Density-matrix conditions for a 12-site piece of the triangular lattice in the extended Hubbard model

The sites, with one orbital each, lie on a triangular grid:

 1   2
   3   4   5
         6   7   8   9
              10  11
            12

The 18 nearest-neighbour bonds are 1–2–…–9, 10–11, 1–3, 2–4, 4–6, 5–7, 7–10, 8–10, 8–11, 9–11 and 10–12. The Hamiltonian is H = −t Σ hᵢⱼ + U Σ nᵢ↑nᵢ↓ + V Σ (nᵢ − 1)(nⱼ − 1), where hᵢⱼ = Σσ (c†ᵢσ cⱼσ + h.c.) hops along a bond. Here t = 1, U = 8 and V = 3 on the bonds, so energies are in units of t.

We bound E₀, the lowest energy of this finite lattice model with 11 electrons and any spin, by minimizing ⟨H⟩ under conditions that every two-electron density matrix obeys. The dual solutions are verified in interval arithmetic.

Bounds are rounded outwards (lower ones down, upper ones up, after a tiny safety margin that can shift even round values). Gaps, gains and their percentages come from the printed numbers.

The one-electron levels are −3.296, −2.783, −1.876, −0.778, −0.114, 0.550, 0.801, 1 (twice), 1.511, 1.791 and 2.195, so 11 free electrons leave an open shell, with one in the orbital at 0.550. The best determinant found gives E₀ ≤ −7.236 and a Lanczos vector of spin 1/2 over 731,808 determinants gives E₀ ≤ −9.000, a correlation energy of 1.764.

Averaged over spin rotations and the four permutations of the sites that preserve H, the one- and two-electron density matrices have 2967 distinct entries, which fix ⟨H⟩ and are tied by ⟨Σnᵢ⟩ = 11 and ⟨c†c(Σnᵢ − 11)⟩ = 0. Condition D asks for ⟨A†A⟩ ≥ 0 for every combination A of products cc, which gives blocks of 78 singlet and 66 triplet pairs. Alone, it lets all 55 electron pairs take the ground state of two electrons with the one-body terms divided by 10, after the products of charges are expanded. That energy is at least −2.7541 for a singlet and −2.7540 for a triplet, so E₀ ≥ 54 + 55×(−2.7541) = −97.4755. This puts 5.64 electrons in one orbital.

Q does the same for c†c†, and G for c†c less a constant, with 144 charge and 144 spin operators. T1 and T2 ask for ⟨A†A + AA†⟩ ≥ 0 with A made of ccc or of c†cc, in which three-electron terms cancel. Here their terms lie on at most two sites or on one of the 27 connected triples. Symmetry splits the blocks further.

conditions | largest block | seconds | E₀ ≥ | gap/correlation energy
DQ | 57 | 7.2 | −51.115 | 2387%
DG | 102 | 16 | −10.895 | 107%
DQG | 102 | 16 | −10.833 | 104%
DQG + T1 | 128 | 22 | −10.462 | 83%
DQG + T2 terms within a bond | 102 | 18 | −10.822 | 103%
DQG + T2 terms on any two sites | 286 | 26 | −10.672 | 95%
DQG + T1 + T2 | 394 | 41 | −10.213 | 69%

The optima found violate the missing conditions by these lowest eigenvalues, for A with a unit vector of coefficients over distinct products of spin orbitals.

optimum | Q (singlet, triplet) | G (charge, spin) | T1 (spin ½, 3/2) | T2 (spin ½, 3/2)
D | −4.4, −4.4 | −24, −25 | −4.4, −1.8 | −20, −20
DQ | imposed | −2.6, −1.3 | −0.50, −0.50 | −2.6, −1.4
DG | −0.059, −0.018 | imposed | −0.058, −0.056 | −0.080, −0.056
DQG | imposed | imposed | −0.060, −0.052 | −0.078, −0.055
DQG + T1 | imposed | imposed | imposed | −0.042, −0.047

A most violated T2 operator at the DQG optimum has 4%, 72% and 24% of its weight on one, two and three sites. Of the 0.620 that T1 and T2 gain together, T1 alone brings 60% and T2 within bonds 2%. Taking one block out of DQG lowers its unrounded bound by 40.281 for G's charge block, 0.823 for G's spin block, 0.485 for D's singlets, 0.049 for Q's singlets, 0.009 for D's triplets and 0.002 for Q's triplets. Some of the uncertified optimal moments compare with the symmetry-averaged trial state's as follows.

moment | DQ | DQG | all five | trial state
⟨n₁⟩ | 1.000 | 0.944 | 0.946 | 1.034
⟨n₂⟩ | 1.000 | 0.883 | 0.882 | 0.809
⟨n₄⟩ | 1.000 | 0.976 | 0.979 | 1.075
⟨n₅⟩ | 1.000 | 0.868 | 0.865 | 0.750
⟨n₇⟩ | 1.000 | 0.957 | 0.959 | 1.041
⟨n₁↑n₁↓⟩ | 0.000 | 0.048 | 0.055 | 0.076
⟨n₂↑n₂↓⟩ | 0.000 | 0.038 | 0.051 | 0.052
⟨n₄↑n₄↓⟩ | 0.000 | 0.102 | 0.131 | 0.198
⟨n₅↑n₅↓⟩ | 0.000 | 0.039 | 0.049 | 0.048
⟨n₇↑n₇↓⟩ | 0.000 | 0.100 | 0.122 | 0.171
⟨h₁₂⟩ | 0.000 | 0.740 | 0.710 | 0.554
⟨h₂₃⟩ | 0.000 | 0.759 | 0.725 | 1.229
⟨h₂₄⟩ | 0.000 | 0.627 | 0.654 | 0.648
⟨h₄₅⟩ | 0.000 | 0.634 | 0.637 | 0.697
⟨h₅₆⟩ | 0.000 | 0.921 | 0.862 | 1.236
⟨S₁·S₂⟩ | 0.000 | −0.247 | −0.213 | −0.069
⟨S₂·S₃⟩ | 0.000 | −0.195 | −0.154 | −0.408
⟨S₂·S₄⟩ | 0.000 | −0.169 | −0.178 | −0.049
⟨S₄·S₅⟩ | 0.000 | −0.151 | −0.134 | −0.079
natural occupation 5 | 1.000 | 1.319 | 1.245 | 1.524
natural occupation 6 | 1.000 | 0.665 | 0.692 | 0.956
natural occupation 7 | 1.000 | 0.504 | 0.519 | 0.426

As the electron number N varies, the first three rungs give these lower bounds.

N | best determinant | trial spin | E₀ ≤ | DQ | DG | DQG | last gap/correlation energy
7 | −7.739 | 1/2 | −9.571 | −23.995 | −10.189 | −10.167 | 33%
8 | −9.734 | 0 | −11.610 | −31.995 | −12.396 | −12.380 | 41%
9 | −10.040 | 1/2 | −12.048 | −39.995 | −13.225 | −13.215 | 58%
10 | −9.053 | 0 | −11.180 | −45.597 | −12.731 | −12.708 | 72%
11 | −7.236 | 1/2 | −9.000 | −51.115 | −10.895 | −10.833 | 104%
12 | −5.123 | 0 | −6.305 | −54.001 | −7.608 | −7.486 | 100%
13 | 0.750 | 1/2 | −0.454 | −43.117 | −2.786 | −2.337 | 156%